Quantum free energy of scalar vibrations on a three-dimensional net with coordination 3 and 5 at T = 1/2

The infinite net has sites A, B, C and D in each cell (r₁,r₂,r₃). The bonds are A–A(1,0,0), A–B(0,−1,0), A–D, A–D(0,0,−1), B–B(1,0,0), B–C, B–D, C–C(1,0,0), D–D(1,0,0) and their translates, where a bare letter means cell 0. Each site has one displacement u, with mass 1 on A, B, D and 2 on C and a pinning energy (1/2)u². Bonds have energy ½κ(u − u′)², with κ = 1 on every bond. With ħ and Boltzmann's constant 1, bound W, the excess of the quantum over the classical free energy per mode.

Bounds are rounded outwards (lower ones down, upper ones up), and the gaps between them come from the printed numbers.

W is the mean of g = T ln(sinh y/y), y = √x, over the eigenvalues x = ω² of D, the matrix of force constants with each row divided by the mass of its site. As a sum of T ln(1 + x/ν²) over Matsubara frequencies ν, g(x) has derivatives of alternating sign. The largest absolute row sum of D is 11, so x ≤ 11, and pinning gives x ≥ 1/2.

Each of the two sites A and D has five springs to mass 1, so Dᵢᵢ = 6 and (D²)ᵢᵢ = 6² + 5×1 = 41.
Site B has one spring to mass 2 and four springs to mass 1, so Dᵢᵢ = 6 and (D²)ᵢᵢ = 6² + 1/2 + 4×1 = 81/2.
Site C has two springs to mass 2 and one spring to mass 1, so Dᵢᵢ = 2 and (D²)ᵢᵢ = 2² + 2×1/4 + 1/2 = 5.

For k = 0, 1, …, the moments mₖ = ⟨xᵏ⟩ begin 1, 5, 255/8, 923/4, 57647/32, 236835/16, 8083209/64, 35504713/32. The means of (11 − x)xᵏ begin 6, 185/8, 959/8, 23577/32, 160447/32, 2337531/64. Those of (x − 1/2)xᵏ begin 9/2, 235/8, 3437/16, 53955/32, 889693/64, 7609539/64, and with both factors 161/8, 1733/16, 21659/32, 297317/64.

A Gauss, Radau or Lobatto rule replaces the spectrum by a few weighted nodes with the same moments up to order K, fixing none, one or both ends of x's range as nodes. The others are the roots of a polynomial that is orthogonal under the weight which vanishes at those ends. The rule integrates a Hermite interpolant of g, whose remainder has one sign, so rules with a node at 1/2 give lower bounds and the others upper bounds.
K = 1: Lobatto gives (4/7) g(1/2) + (3/7) g(11) ≈ 0.023 + 0.305, so W ≥ 0.328.
   Gauss gives g(5), so W ≤ 0.364.
K = 2: Radau gives (55/217) g(1/2) + (162/217) g(235/36) ≈ 0.01039 + 0.34256, so W ≥ 0.3529.
   Radau gives (288/343) g(185/48) + (55/343) g(11) ≈ 0.24164 + 0.11411, so W ≤ 0.3558.
K = 3: Lobatto gives 0.17883 g(1/2) + 0.733764 g(1733/322) + 0.087407 g(11) ≈ 0.007331 + 0.284528 + 0.062199, so W ≥ 0.35405.
   Gauss, from the roots of 440x² − 4568x + 8815, gives 0.5363 g(2.562) + 0.46369 g(7.8199) ≈ 0.10606 + 0.24835, so W ≤ 0.35441.
K = 4: Radau, from the roots of 13282x² − 163495x + 433228, gives 0.11025 g(1/2) + 0.5606717 g(3.860554) + 0.3290785 g(8.448962) ≈ 0.0045195 + 0.1615942 + 0.1881587, so W ≥ 0.354272.
   Radau, from the roots of 47228x² − 422036x + 683021, gives 0.4263844 g(2.122554) + 0.5290435 g(6.813585) + 0.0445721 g(11) ≈ 0.0707040 + 0.2518933 + 0.0317178, so W ≤ 0.354316.
K = 5: Lobatto, from the roots of 32254x² − 344433x + 768968, gives 0.0811335 g(1/2) + 0.470804 g(3.17883) + 0.4188096 g(7.499943) + 0.02925284 g(11) ≈ 0.003326 + 0.113662 + 0.216486 + 0.020817, so W ≥ 0.354291.
   Gauss, from the roots of 625868x³ − 10173264x² + 46651677x − 53404636, gives 0.317763 g(1.72440) + 0.479998 g(5.44885) + 0.202239 g(9.08139) ≈ 0.043293 + 0.188159 + 0.122846, so W ≤ 0.354298.

Gaps are relative to the last row's midpoint, W ≈ 0.354.
K | W ≥ | W ≤ | gap/W
6 | 0.35429461 | 0.35429544 | 0.00023%
7 | 0.35429493 | 0.35429506 | 3.7×10⁻⁵%
These rules and 16 exact moments took 0.2 s. The Wigner–Kirkwood series begins 5/12 − 17/192 + 923/22680 − 57647/2419200 ≈ 0.3450. At K = 6, knowing only x ≤ 22 gives W ≤ 0.35429607, and having no ceiling W ≤ 0.35429716, which multiply the gap by 1.8 and 3.1. A floor of 0 in place of 1/2 gives W ≥ 0.35429445, which multiplies it by 1.2.

Doubling the mass of every B changes the moments to 1, 17/4, 193/8, 2597/16, 38611/32, …, and K = 7 then gives 0.30590139 ≤ W′ ≤ 0.30590151. The reduced isotopic partition-function ratio r per B has ln r = 4(W − W′)/T, so 0.3871473 ≤ ln r ≤ 0.3871494, where Bigeleisen and Mayer's first-order formula gives 0.500.